Zero-range trimers of two identical ⁴He bosons and one ⁸⁷Rb atom

Two identical ⁴He bosons and one ⁸⁷Rb atom are at rest in the continuum, with orbital angular momentum L = 0. Units are such that ħ²/2m = 1 and 4/87. The ⁴He–⁸⁷Rb and ⁴He–⁴He pairs have zero-range s-wave forces, which act only while the third particle's wave number q is below Λ = 1. The scattering length is a₁ = −50, −200, −3000, ∞, 1000, 300 or 10 for the first, with a₂ = 200. Enclose the trimers' energies E = −B.

Bounds and ranges are rounded outwards (lower ends down, upper ends up), with λ and each entry of Schur's maximum rounded up. Percentage excesses come from the printed bounds.

Counting levels. Below the dimer threshold, the number of levels under −B equals the number of eigenvalues above 1 of the Skorniakov–Ter-Martirosian kernel K(q, q′) on 0 < q < Λ (Birman–Schwinger). With k = ħ²/2m, a pair ij and its spectator l have kinetic energy κp² + νq², where κ = kᵢ + kⱼ and ν = kₗ + kᵢkⱼ/κ, and d(q) is the pair's inverse scattering amplitude. Passing a particle k from a pair κ to a pair κ′ contributes w/(π sin φ) times the Legendre function Q₀(z) = artanh(1/z), where sin φ = k/√(κκ′) and w counts the exchanges:
⁴He–⁸⁷Rb has κ = 91/87 and ν = 95/91, so d₁(q) = √(0.9981q² + (87/91)B) − 1/a₁;
⁴He–⁴He has κ = 2 and ν = 95/174, so d₂(q) = √(0.2730q² + (1/2)B) − 1/a₂;
w = 1 and sin φ ≈ 0.04396 give K₁₁ ≈ 7.242 Q₀[((91/87)q² + (91/87)q′² + B)/((8/87)qq′)]/√(d₁(q) d₁(q′));
w = √2 and sin φ ≈ 0.6914 give K₁₂ ≈ 0.6511 Q₀[(2q² + (91/87)q′² + B)/(2qq′)]/√(d₁(q) d₂(q′)).
K is symmetric, and its other blocks vanish. These decimals are rounded, and everything is calculated from the unrounded κ, ν and sin φ.

Scale invariance. At B = 1/a = 0 and without the cut-off, each block multiplies q^(is − 1/2) by 2w sinh(φs)/[s sin 2φ cosh(πs/2)], with q measured in units of √κ. At s = 0 these form the matrix [1.0013, 2.1613; 2.1613, 0], whose top eigenvalue is at most λ = 2.72. It falls to 1 at s₀ ∈ [1.11900, 1.11901], so when every a is infinite there is an Efimov tower, with energy ratios tending to exp(2π/s₀) ≈ 274.5. Since Q₀ is positive and falls as B grows, Schur's test rules out levels below −B if d(q) ≥ λq√(ν/κ) for all q < Λ. Take a₁ = 10, where the threshold is at B ≈ 0.01046. The worst q is Λ, so B ≤ max of κ(λΛ√(ν/κ) + 1/a)² − νΛ², that is of 7.26 and 3.53.

Sharper tests. A trace of K² or K⁴ below 1 also excludes levels. For two-sided bounds, K is interpolated at n Gauss points on each of about 5 panels (more at shallower depths). Analyticity bounds the error in the Hilbert–Schmidt norm by a δ ∝ 3⁻ⁿ, and no eigenvalue moves by more. For the lowest level:
test | B ≥ | B ≤ | its excess over the best lower bound | time
Schur's test | – | 7.26 | 7892% | <0.01 s
tr K² < 1 | – | 0.136 | 50% | 0.06 s
tr K⁴ < 1 | – | 0.0984 | 8.3% | 0.05 s
n = 7, δ ≈ 0.079 | 0.069 | 0.12 | 32% | 0.08 s
n = 10, δ ≈ 0.0029 | 0.0899 | 0.0918 | 1.1% | 0.08 s
n = 14, δ ≈ 3.6×10⁻⁵ | 0.090827 | 0.090850 | 0.012% | 0.1 s
n = 19, δ ≈ 1.5×10⁻⁷ | 0.09083869 | 0.09083891 | 0.00024% | 0.1 s
At that level K's largest eigenvalues in size are about 1.000, −0.602, 0.154, −0.100 and 0.026; all but the 1 are slack in the traces. The leading eigenvector is 62% ⁴He–⁸⁷Rb and 38% ⁴He–⁴He. As the depth below threshold shrinks, the three highest eigenvalues rise (uncertified; the trace runs over all, unrounded):
depth | first | second | third | tr K²
8 | 0.0236 | 5.0×10⁻⁵ | 1.7×10⁻⁷ | 0.0007802
0.8 | 0.2868 | 0.0112 | 0.00059 | 0.1130
0.08 | 1.002 | 0.1545 | 0.0262 | 1.402
0.008 | 1.721 | 0.4624 | 0.1187 | 4.250
0.0008 | 2.206 | 0.6944 | 0.1956 | 6.906
8×10⁻⁶ | 2.530 | 0.8230 | 0.2343 | 8.845

The spectrum, with n = 19 (14 for the last column) and up to five levels. Depths are measured from the threshold.
a₁ | threshold B | depths of the levels | any other is shallower than
−50 | 5.000×10⁻⁵ | [0.05369, 0.05370]; [3.750×10⁻⁵, 3.751×10⁻⁵] | 5×10⁻⁹
−200 | 5.000×10⁻⁵ | [0.05765, 0.05766]; [0.0001714, 0.0001715] | 5×10⁻⁹
−3000 | 5.000×10⁻⁵ | [0.05893, 0.05894]; [0.0002427, 0.0002428] | 5×10⁻⁹
∞ | 5.000×10⁻⁵ | [0.05902, 0.05903]; [0.0002485, 0.0002486] | 5×10⁻⁹
1000 | 5.000×10⁻⁵ | [0.05929, 0.05930]; [0.0002663, 0.0002664] | 5×10⁻⁹
300 | 5.000×10⁻⁵ | [0.05994, 0.05995]; [0.0003111, 0.0003112] | 5×10⁻⁹
10 | 0.01046 | [0.08037, 0.08038] | 1×10⁻⁶